Frustrated O(6) quantum rotors on the kagome lattice

Each site of the infinite kagome lattice (corner-sharing triangles) has a unit vector n with 6 components, whose squared angular momentum L² has levels l(l + 4). A site has 4 neighbours.
H = ½ Σ L_i² + 60 Σ_⟨ij⟩ n_i·n_j.
Bound the ground-state energy per site, e.

Bounds are rounded outwards (lower ones down, upper ones up). Gaps come from the printed bounds.

Write the coupling as −120n·γn, where the matrix γ has −1/4 on bonds. Since (Σ n)² ≥ 0 on each triangle, −1 ≤ γ ≤ 1/2, and dropping L² gives e ≥ −60. Next give each bond the share |γ_ij| of its ends' kinetic energy. Its ground state is rotation invariant, and there it is |γ_ij| times the pendulum L² − 240 cos θ, with cos θ = −n_i·n_j, which is tridiagonal on the zonal harmonics C_l, since cos θ C_l = ((l + 4)C_(l+1) + l C_(l−1))/(2l + 4). Its off-diagonal entries are negative, so putting any positive numbers in place of the C_l bounds it by the least ratio of a row's value to its C_l. Successive ratios C_l/C_(l−1) = 0.788, 0.718, 0.654, 0.597, 0.545, 0.499, 0.459, 0.429, 0.425, 0.528, 1, 1, … give at least −189.4. The shares add up to ½ per site, so e ≥ −94.700.

Completing a square gives L_i² ≥ div F_i − F_i² for any tangent field F_i. For a matrix B = b(γ), let F_i be the part of (Bn)_i tangent to the sphere, and s = n_i·(Bn)_i. Then L_i² ≥ 5(B_ii − s) + s² − (Bn)_i², and s² − 5s ≥ −25/4. What is left of H is a quadratic form in unit vectors, which its extreme eigenvalue bounds, so
e ≥ (5/2) tr b − 25/8 − ½ max(b² + 240γ),
with the trace taken per site and the maximum over −1 ≤ γ ≤ 1/2. Closed walks give tr γ² = 4/4² = 1/4, tr γ³ = −4/4³ = −1/16, tr γ⁴ = 28/4⁴, tr γ⁵ = −60/4⁵ and tr γ⁶ = 264/4⁶, while tr γ = 0.
b = 7.5 − 11.55γ has tr b = 7.5 and b² + 240γ = 56.25 + 66.75γ + 133.4025γ² ≤ 122.976, so e ≥ −45.863.
b = 10.08 − 14.18γ − 6.47γ² has tr b = 8.4625 and b² + 240γ = 101.6064 − 45.8688γ + 70.6372γ² + 183.4892γ³ + 41.8609γ⁴ ≤ 121.884, so e ≥ −42.911.
b = 10.79 − 12.87γ − 9.87γ² − 5.22γ³ has tr b = 8.64875 and b² + 240γ = 116.4241 − 37.7346γ − 47.3577γ² + 141.4062γ³ + 231.7797γ⁴ + 103.0428γ⁵ + 27.2484γ⁶ ≤ 121.526, so e ≥ −42.267.
The spherical model's b = √(120.99 − 240γ) has tr b ≥ 8.8099 by Gauss quadrature, so e ≥ −41.596.

From above, independent rotors with |ψ|² = exp(κ cos θ), about axes that sum to zero on each triangle, have ⟨cos θ⟩ = m(κ) = I₃(κ)/I₂(κ) and energy (5/8)κm − 60m². At κ = 20, m = 0.87993 and e ≤ −35.457. Let |ψ|² be the distribution of the directions of Gaussian vectors, each component with covariance R = (120 + 1.6 − 240γ)^(−1/2). Their correlation ρ ≤ −0.39324 across bonds gives ⟨n_i·n_j⟩ = (75π/256)ρ ₂F₁(½, ½; 4; ρ²) ≤ −0.36556. The kinetic energy is ⅛ of the Fisher information under rotations, which forgetting the lengths can't raise. So it is at most (15/4)(R_ii (R⁻¹)_ii − 1) ≤ 7.2291, and e ≤ 7.2291 − 120 × 0.36556 ≤ −36.638.

The table collects the lower bounds, by the degree of b. Gaps to −36.638 are relative to the best trial state's zero-point energy, −36.638 + 60 = 23.362.
method | e ≥ | gap | seconds
single bonds | −94.700 | 249% | –
degree 1 | −45.863 | 39% | 0.008
degree 2 | −42.911 | 27% | 0.01
degree 3 | −42.267 | 24% | 0.01
degree 5 | −41.758 | 22% | 0.03
degree 8 | −41.638 | 21% | 0.1
square root | −41.596 | 21% | 0.1
So −41.596 ≤ e ≤ −36.638. Second-order perturbation theory gives −(2 × 3600)/30 ≈ −240.000, below the proved floor.

With N components, the coupling scaled as N(N − 1), and the better lower bound's gap relative to the size of the upper bound:
N | factor | e ≥ (bonds) | e ≥ (square root) | e ≤ | state | gap
2 | 1/15 | −6.63 | −3.02 | −2.64 | product | 14%
3 | 0.2 | −19.37 | −8.66 | −7.48 | product | 16%
5 | 2/3 | −63.40 | −27.95 | −23.97 | Gaussian | 17%
9 | 2.4 | −225.80 | −98.60 | −90.53 | Gaussian | 8.9%
16 | 8 | −747.80 | −325.18 | −309.56 | Gaussian | 5.0%
32 | 496/15 | −3082.00 | −1335.12 | −1300.63 | Gaussian | 2.7%